9 particles with the Coulomb repulsion 1/r in a periodic 3D cell

9 identical classical particles lie in a periodic cell of volume 9, which is the primitive cell of a bcc lattice. They and their images interact by v(r) = 1/r, in a uniform neutralizing background. Enclose e₀, the least value of the energy per particle e.

Bounds, including those on the frustration, are rounded outwards (lower ones down, upper ones up). Gaps come from the printed bounds.

The edges are 2.27, 2.27, 2.27, and the wave exp(2πik·x) with indices (n₁ n₂ n₃) has k² = q/3.434, where q = n₁² + n₂² + n₃² + n₁n₂ + n₁n₃ + n₂n₃. Take Ewald's split v = s + w with s = erfc(√π r)/r, and let a hat denote the Fourier transform. Then e = b + ½ Σ s(r) + ½ Σ m ŵ(k). The first sum is over a particle's partners and images, averaged over particles, and the second over k ≠ 0, with m = |Σ exp(2πik·x)|²/81. The constant is b = [−ŝ(0) − w(0)]/2 = −1.5. Both sums are nonnegative, and a particle's own images give 2.26×10⁻⁸, so e₀ ≥ −1.5000.

A Bravais lattice fits if its reciprocal basis has integer indices with determinant ±9. The best found are:
basis | q | first three r (partners) | ½ Σ s | ½ Σ m ŵ | e, at most
(1 0 1) (2 −1 −1) (1 2 −2) | 3, 3, 5 | 0.861 (2), 1.09 (2), 1.118 (2) | 0.04899 | 0.05275 | −1.3982
(2 −1 −1) (1 1 −2) (2 1 0) | 3, 3, 7 | 0.757 (2), 1.261 (6), 1.334 (6) | 0.0824 | 0.0712 | −1.3464
(1 0 1) (1 0 −2) (1 −3 1) | 3, 3, 6 | 0.757 (2), 1.235 (6), 1.449 (12) | 0.0826 | 0.0713 | −1.3461
(1 −1 −1) (1 2 −1) (2 −1 1) | 2, 5, 5 | 0.874 (2), 0.921 (2), 1.05 (2) | 0.065 | 0.096 | −1.339
The best of 304 numerical descents is lower by 0.0251. Its fractional coordinates are about (0 0 0), (0 0.27 0.76), (0.1 0.67 0.21), (0.1 0.7 0.65), (0.27 0.27 0.51), (0.57 0.17 0.86), (0.57 0.67 0.46), (0.6 0.17 0.3), (0.6 0.7 0.05). A particle's nearest partners average 0.67 at 0.95, 0.67 at 0.98, 1.33 at 1.01, 0.67 at 1.03, 1.33 at 1.06 and 1.33 at 1.10, and its verified energy gives e₀ ≤ −1.4233.

Following Delsarte and Yudin, move a function g(x) = Σ g_k cos(2πk·x)/9 from the first sum to the second. Both stay nonnegative if g lies below s summed over images and g_k ≥ −ŵ(k), and the bound rises by [g₀ − g(0)]/2. Linear programs find g, and Taylor bounds on boxes prove the inequality. Gaps are relative to the 0.0767 between b and the upper bound. Unused waves have g_k = 0, so their ½ Σ m ŵ is dropped, which is listed for the best trial on the same scale. The relaxed (dual) optimum can give an unused wave an impossible m ≤ −0.002, and the first with k² < 5.5 is named.
q up to | waves | lower bound | gap | dropped | violated | seconds
1 | 12 | −1.4825 | 77% | 53% | m(1 1 −1) = −0.33 | 0.1
2 | 18 | −1.4752 | 68% | 52% | m(2 0 −1) = −0.051 | 0.2
4 | 54 | −1.4501 | 35% | 8.6% | m(3 1 −2) = −0.20 | 0.2
8 | 140 | −1.4428 | 25% | under 0.1% | m(3 1 −2) = −0.19 | 0.1
12 | 248 | −1.4402 | 22% | under 0.1% | m(4 0 −1) = −0.031 | 0.3
16 | 380 | −1.4402 | 22% | under 0.1% | – | 0.2
So −1.4402 ≤ e₀ ≤ −1.4233.

Some waves of the best certificate, with m averaged over those related by symmetry (uncertified; 0 means zero within the solvers' tolerance):
indices | number | q | k | ŵ | ŵ + g_k | m, relaxed | m, trial
(1 0 0) | 12 | 1 | 0.540 | 0.438 | 0.454 | 0 | 0.0003
(1 1 −1) | 6 | 2 | 0.763 | 0.0877 | 0.0692 | 0 | 0.0042
(2 0 −1) | 24 | 3 | 0.935 | 0.0234 | 0.0035 | 0 | 0.081
(2 0 0) | 12 | 4 | 1.079 | 0.00704 | 0 | 0.64 | 0.25
(2 1 −1) | 24 | 5 | 1.207 | 0.00226 | 0 | 0.15 | 0.20
(3 −1 −1) | 8 | 6 | 1.322 | 0.000753 | 0.0050 | 0 | 0.19
(3 0 −1) | 48 | 7 | 1.428 | 0.000259 | 0 | 0.059 | 0.087
(2 2 −2) | 6 | 8 | 1.526 | 9.06×10⁻⁵ | 0 | 0.33 | 0.071
(3 0 0) | 12 | 9 | 1.619 | 3.23×10⁻⁵ | 0 | 0.00032 | 0.072
Over all waves, and from unrounded values, the trial's ½ Σ (ŵ + g_k) m is 56% of the gap, with 22% from (3 −1 −1), and its pairs' s − g is the rest.

The infinite bcc crystal has e = −1.4442. This cell provably frustrates it, by between 0.0040 and 0.021 per particle.